Free energy of a spin-1/2 Heisenberg cluster on a 2×2×3 cubic block

Quantum spins a, b, c, d, e, f, g, h, i, j, k, l of size 1/2 have H = ΣJ S·S′ = −(a·b + a·c + b·d + c·d + e·f + e·g + f·h + g·h + i·j + i·k + j·l + k·l) + a·e + b·f + c·g + d·h + e·i + f·j + g·k + h·l. With ħ and Boltzmann's constant 1, bound F = −T ln Z at T = 1.

Bounds are rounded outwards (lower ones down, upper ones up), and the gaps between them come from the printed numbers.

There are 2¹² = 4096 states. With X = S(S + 1) = 3/4, the means mₙ of Hⁿ over them are m₁ = 0, m₂ = ΣJ²XX′/3 = (12×(3/4)² + 8×(3/4)²)/3 = 15/4 and, with no triangles, m₃ = −ΣJ³XX′/6 = −(−12×(3/4)² + 8×(3/4)²)/6 = 3/8. Exact integer traces give the next ones as 645/16, 105/8, 11151/16, 59913/128.

Adding angular momenta, −b·(a + d) ≥ −1/2, −c·(a + d) ≥ −1/2, e·(a + i) ≥ −1, f·(b + j) ≥ −1, g·(c + k) ≥ −1, h·(d + l) ≥ −1, −f·(e + h) ≥ −1/2, −g·(e + h) ≥ −1/2, −j·(i + l) ≥ −1/2 and −k·(i + l) ≥ −1/2, so H ≥ −7. Likewise −b·(a + d) ≤ 1, −c·(a + d) ≤ 1, e·(a + i) ≤ 1/2, f·(b + j) ≤ 1/2, g·(c + k) ≤ 1/2, h·(d + l) ≤ 1/2, −f·(e + h) ≤ 1, −g·(e + h) ≤ 1, −j·(i + l) ≤ 1 and −k·(i + l) ≤ 1, so H ≤ 8.

Z/4096 is the mean over the spectrum of φ(x) = exp(−x), whose derivatives alternate in sign. A Gauss, Radau or Lobatto rule replaces the spectrum by a few weighted nodes with the same first K moments. It fixes none, one or both of those two ends as nodes, and the others are the roots of an orthogonal polynomial. By Hermite's remainder it overestimates Z if it has a node at −7, and otherwise underestimates it.
K = 2: Radau gives (15/211) φ(−7) + (196/211) φ(15/28) ≈ 77.96 + 0.54, so F ≥ −12.681.
   Radau gives (256/271) φ(−15/32) + (15/271) φ(8) ≈ 1.510 + 2×10⁻⁵, so F ≤ −8.729.
K = 3: Lobatto gives 0.040264 φ(−7) + 0.9320 φ(27/418) + 0.02771 φ(8) ≈ 44.155 + 0.874 + 9×10⁻⁶, so F ≥ −12.126.
   Gauss, from the roots of 20x² − 2x − 75, gives 0.5129 φ((1 − √1501)/20) + 0.4871 φ((1 + √1501)/20) ≈ 3.385 + 0.067, so F ≤ −9.556.
K = 4: Radau, from the roots of 1838x² − 2141x − 5844, gives 0.01057 φ(−7) + 0.6286 φ(−1.293) + 0.3608 φ(2.458) ≈ 11.59 + 2.29 + 0.03, so F ≥ −10.951.
   Radau, from the roots of 2378x² + 1999x − 7869, gives 0.39892 φ(−2.2873) + 0.5945 φ(1.447) + 0.006540 φ(8) ≈ 3.929 + 0.140 + 2×10⁻⁶, so F ≤ −9.721.
K = 5: Lobatto, from the roots of 757280x² − 165874x − 2454069, gives 0.0063735 φ(−7) + 0.52056 φ(−1.6940) + 0.4695 φ(1.913) + 0.003524 φ(8) ≈ 6.989 + 2.832 + 0.069 + 1×10⁻⁶, so F ≥ −10.610.
   Gauss, from the roots of 5592x³ − 1640x² − 59950x + 4053, gives 0.18769 φ(−3.1656) + 0.65006 φ(0.06751) + 0.16225 φ(3.391) ≈ 4.449 + 0.608 + 0.005, so F ≤ −9.939.
K = 6: Radau, from the roots of x³ − 1.91915x² − 8.82676x + 5.89433, gives 0.002511 φ(−7) + 0.296500 φ(−2.51735) + 0.5968 φ(0.6123) + 0.1042 φ(3.824) ≈ 2.754 + 3.675 + 0.324 + 0.002, so F ≥ −10.229.
   Radau, from the roots of x³ + 1.1579x² − 9.5008x − 4.0773, gives 0.12939 φ(−3.5250) + 0.6169 φ(−0.4157) + 0.2524 φ(2.783) + 0.001264 φ(8) ≈ 4.393 + 0.935 + 0.016 + 4×10⁻⁷, so F ≤ −9.993.

Twenty traces took 33 s. Gaps are relative to −T ln 4096 − F, which is 1.75 at the last row's midpoint, and some odd K are skipped.
K | F ≥ | F ≤ | gap
6 | −10.229 | −9.993 | 13%
7 | −10.143 | −10.043 | 5.7%
8 | −10.086 | −10.055 | 1.8%
9 | −10.075 | −10.063 | 0.69%
10 | −10.0687 | −10.0657 | 0.17%
12 | −10.06699 | −10.06678 | 0.012%
14 | −10.0668733 | −10.0668633 | 0.00057%
16 | −10.06686757 | −10.06686720 | 2.1×10⁻⁵%
For the lower bound at K = 6, the bond-by-bond floor −9 gives −10.477, and the floor −6.07 from a certified diagonalization gives −10.157.

The susceptibility has χT = tr M²e^(−H/T)/Z, with M = ΣSᶻ. The same rules bound that trace, on the spectrum weighted by M², and it is divided by the opposite bound on Z. The mean of M² over all states is ΣX/3 = 3, that of M²H is (2/9)ΣJXX′ = −1/2, and higher powers of H give 9, −25/8, 1275/16, −299/8. With K = 12:
T | F ≥ | F ≤ | χT ≥ | χT ≤
4 | −33.735 | −33.734 | 3.052 | 3.053
2 | −17.549 | −17.548 | 2.968 | 2.969
1 | −10.067 | −10.066 | 2.568 | 2.570
1/2 | −7.28 | −7.22 | 1.85 | 2.24
1/4 | −6.89 | −6.33 | 0.22 | 16.65